Diffusion coefficient of a generalized exclusion process with up to 3 particles a site

Each site of an infinite chain holds 0 to 3 particles. Strings of adjacent sites change at these rates:
10 ⇌ 01: 2 both ways
11 ⇌ 02: 1 both ways
12 ⇌ 03: 1/2 forward, 1 back
20 ⇌ 11: 1 both ways
21 ⇌ 12: 2 both ways
22 ⇌ 13: 1/2 forward, 1 back
30 ⇌ 21: 1 forward, 1/2 back
31 ⇌ 22: 1 forward, 1/2 back
32 ⇌ 23: 2 both ways
In equilibrium the sites are independent, and 0, 1, 2, 3 have probabilities 2/7, 2/7, 2/7, 1/7. Particles are conserved, so there is no gap: if nothing else is conserved, hydrodynamics predicts that a wave of small wave number k relaxes at the rate Dk². Bound the Green–Kubo coefficient D.

Bounds are rounded outwards (lower ones down, upper ones up). Percentages come from the printed bounds, and the one after “at least” is rounded down.

The density is 9/7, and the particle number's variance per site is χ = 52/49. By the Varadhan–Spohn formula, Dχ is the infimum of ΣPc(d + δG)². The sum is over the forward moves, of probability P, rate c and particle displacement d, and δG is the change in any weighted count G of local patterns. G = 0 gives Dχ ≤ (4/49)(2) + (4/49) + (4/49)(1/2) + (4/49) + (4/49)(2) + (4/49)(1/2) + (2/49) + (2/49) + (2/49)(2) = 36/49, so D ≤ 9/13.

Upper bounds. Let N count a pattern, with * for any site. Scaling one count optimally removes b²/A, where b = ΣPc·d·δG and A = ΣPc·δG². For G = N(12) − N(21), the flux Pc splits by (d, δG) as (1, −1): 340/2401, (1, 0): 16/49, (1, 1): 520/2401, (1, 2): 120/2401. The distinct gains from a pattern of up to 2 sites that contains no 0, alone or less its mirror image:
G | b | A | D ≤
N(12) | 30/343 | 774/2401 | 0.6700
N(13) | −2/343 | 58/343 | 0.6922
N(23) | 18/343 | 302/2401 | 0.6717
N(12) − N(21) | 60/343 | 1340/2401 | 0.6407
N(13) − N(31) | −4/343 | 692/2401 | 0.6919
N(23) − N(32) | 36/343 | 708/2401 | 0.6572
Together, N(12) − N(21), N(13) − N(31) and N(23) − N(32) have A = [[1340,−444,468], [−444,692,−444], [468,−444,708]]/2401 and b = (60/343, −4/343, 36/343). The weights −A⁻¹b = (−0.308, −0.427, −0.420) remove b·A⁻¹b, and give D ≤ 0.6047.

Lower bounds. Take other reversible rates a, of either sign, on the same moves, such that forward minus backward rates in a window equal h(window less its last site) − h(window less its first). Then ΣPa·δG = 0 for every G, and Cauchy–Schwarz gives Dχ ≥ (ΣPad)²/Σ(Pa²/c).
With each rule padded to 2 sites, take a = 4 for 10→01, 5 for 11→02, 4 for 12→03, 5 for 20→11, 5 for 21→12, 2 for 22→13, 8 for 30→21, 4 for 31→22, 3 for 32→23. Then h = 4[1] + 5[2] + 8[3], where brackets test a pattern. So Dχ ≥ (130/49)²/(611/49), and D ≥ 25/47.

Optimizing over all patterns, or all such rates, within a window:
sites | independent choices of a | D ≥ | D ≤ | seconds
2 | 3 | 0.53198 | 0.6047 | 0.01
3 | 3 | 0.53198 | 0.5989 | 0.1
4 | 24 | 0.5913 | 0.5981 | 1
5 | 78 | 0.5929 | – | 1

So 0.5929 ≤ D ≤ 0.5981, a width of 0.87% of the upper bound. The uncorrelated estimate G = 0 is too high by at least 15%. With the same rates at other densities (a on 4 sites, G on 3):
density | bound from G = 0 | D ≥ | D ≤
201/1639 | 1.493 | 1.476 | 1.478
33/79 | 1.009 | 0.9450 | 0.9517
123/53 | 0.9109 | 0.8134 | 0.8258
2529/911 | 1.447 | 1.415 | 1.420